¹¹⁶Sn in the d5/2–g7/2–s1/2–d3/2–h11/2 shell model with a contact force

¹¹⁶Sn is modelled as 16 neutrons outside an inert ¹⁰⁰Sn core, in the finite basis of the orbits 1d5/2, 0g7/2, 2s1/2, 1d3/2 and 0h11/2 at ε = 0, 0.2, 2.4, 2.6 and 3 MeV. They interact only through the contact force −C b³ δ(r₁ − r₂), for oscillator orbitals of length b, with C = 60 MeV. Bound the ground-state energy E, the lowest of 3.2×10⁷ levels.

Bounds are rounded outwards (lower ones down, upper ones up). Gaps come from the printed numbers.

Some diagonal elements of the interaction V, in MeV:
g7/2–g7/2, J = 0, 2, 4, 6: −2.30, −0.55, −0.27, −0.13
g7/2–s1/2, J = 3, 4: 0, −0.25
g7/2–d3/2, J = 2…5: −0.65, 0, −0.20, 0
s1/2–s1/2, J = 0: −1.92
s1/2–d3/2, J = 1, 2: 0, −0.36
d3/2–d3/2, J = 0, 2: −1.40, −0.28
Between J = 0 pairs in d5/2, g7/2, s1/2, d3/2, h11/2, V ≈ [−2.10, −1.09, −0.78, −1.71, −1.26; −1.09, −2.30, −0.55, −0.89, −2.43; −0.78, −0.55, −1.92, −0.64, −0.64; −1.71, −0.89, −0.64, −1.40, −1.03; −1.26, −2.43, −0.64, −1.03, −2.84].

Average over all determinants of (d5/2)⁶ (g7/2)⁸ (s1/2)². Pair counts times means of the unrounded V are 15·(−0.420) for d5/2–d5/2, 48·(−0.157) for d5/2–g7/2, 12·(−0.225) for d5/2–s1/2, 28·(−0.328) for g7/2–g7/2, 16·(−0.138) for g7/2–s1/2 and 1·(−1.920) for s1/2–s1/2. With Σε = 6.4, this centroid gives E ≤ −23.44.

H is the sum over 120 pairs of V + (ε₁ + ε₂)/15, whose lowest eigenvalues are at least −6.658 (J = 0⁺), −2.180 (J = 2⁺), −1.966 (J = 0⁺), −1.188 (J = 4⁺), −1.139 (J = 0⁺), −0.746 (J = 2⁺) and −0.626 (J = 3⁻). So E ≥ 120·(−6.658) ≥ −798.96. By Yang's bound one pair state holds at most 16·18/(2·32) = 9/2 pairs, so filling the multiplets gives E ≥ (9/2)·(−6.658) + (45/2)·(−2.180) + (9/2)·(−1.966) + (81/2)·(−1.188) + (9/2)·(−1.139) + (45/2)·(−0.746) + 21·(−0.626) ≥ −171.03.

Minimizing ⟨H⟩ over two-body density matrices that obey necessary conditions gives a lower bound. Coupled to good angular momentum, the matrix has 160 entries. D, Q and G require ⟨O†O⟩ ≥ 0 for O = aa, a†a† and a†a, and T1 and T2 require ⟨O†O + OO†⟩ ≥ 0 for a†a†a† and a†a†a, in blocks labelled by the rank and parity of O. Where a row's optimum clearly violates a block not yet imposed, one is named.
conditions | blocks, largest size | E ≥ | gap | violated eigenvalue | time
D | 17, 9 | −798.87 | 7278% | G(1⁺): −7.9 | 50 ms
DQ | 34, 9 | −795.97 | 7250% | G(1⁺): −7.0 | 0.1 s
DG | 37, 14 | −34.91 | 9.1% | Q(0⁺): −0.30 | 0.2 s
DQG | 54, 14 | −34.72 | 7.3% | T2(3/2⁺): −0.16 | 0.2 s
+T1 | 81, 37 | −34.66 | 6.8% | T2(1/2⁺): −0.13 | 1 s
+T2 | 112, 118 | −34.08 | 1.2% | – | 18 s
From above, Hartree–Fock (0.2 s) gives −23.83 and seniority 0 (110 states, 0.1 s) gives −33.95. So −34.08 ≤ E ≤ −33.95 MeV, with the lower bound from the +T2 row, whose own certificate isn't printed. Gaps to that upper bound are shares of 10.51 MeV, the trial state's gain below the centroid, and include that state's own error.

In the trial state, the DQG certificate's squares make up its gap of 0.77 MeV (G 68%, Q 25%, D 7%). Of its 20 G blocks, these matter most. Listed, from unrounded values, are the lowest eigenvalue at the DQ optimum, the MeV lost if the block is dropped, its squares' value in the trial state, and the main transitions in its leading square.
block | eigenvalue | loss | value | transitions
(1⁺) | −7.00 | 19 | 0.02 | 39% h11/2→h11/2, 35% d5/2→d5/2, 8% d3/2→d5/2
(3⁺) | −7.00 | 3.2 | 0.04 | 35% h11/2→h11/2, 19% d5/2→d5/2, 11% g7/2→g7/2
(5⁺) | −7.00 | 0.50 | <0.001 | 71% h11/2→h11/2, 9% d5/2→d5/2, 7% g7/2→d5/2
(2⁻) | −7.00 | 0.47 | 0.08 | 80% h11/2→g7/2, 20% g7/2→h11/2
(3⁻) | −7.00 | 0.34 | 0.05 | 55% h11/2→d5/2, 28% h11/2→g7/2, 11% d5/2→h11/2
(4⁻) | −7.00 | 0.14 | 0.03 | 35% h11/2→d3/2, 21% h11/2→d5/2, 21% d3/2→h11/2
(6⁻) | −7.00 | 0.12 | 0.04 | 38% h11/2→d5/2, 31% h11/2→s1/2, 18% s1/2→h11/2
(5⁻) | −7.00 | 0.11 | 0.04 | 46% h11/2→g7/2, 18% h11/2→d3/2, 10% d3/2→h11/2

The orbits' occupations (uncertified), and the number of pairs in the fullest J = 0 state, with I the total spin:
optimum | d5/2 | g7/2 | s1/2 | d3/2 | h11/2 | pairs | ⟨I²⟩
DQ | 3.00 | 4.00 | 1.00 | 2.00 | 6.00 | 120.00 | −4368.0
DQG | 4.85 | 6.14 | 0.75 | 1.63 | 2.63 | 3.44 | 0.0
+T1 | 4.82 | 6.15 | 0.73 | 1.60 | 2.70 | 3.50 | 0.0
+T2 | 4.72 | 6.03 | 0.74 | 1.55 | 2.96 | 3.63 | 0.2
Hartree–Fock | 5.98 | 8.00 | 0.06 | 1.95 | 0 | 1.00 | 3.3
seniority 0 | 4.70 | 5.94 | 0.73 | 1.58 | 3.06 | 3.69 | 0

With ⟨H⟩ ≤ −33.95 added, the last rung proves that the lowest state has, on average, 4.34 to 5.10 nucleons in d5/2, 5.54 to 6.46 in g7/2, 0.42 to 1.02 in s1/2, 1.17 to 1.95 in d3/2 and 2.38 to 3.54 in h11/2. So g7/2 holds at least 1.54 fewer than the 8 of simple filling.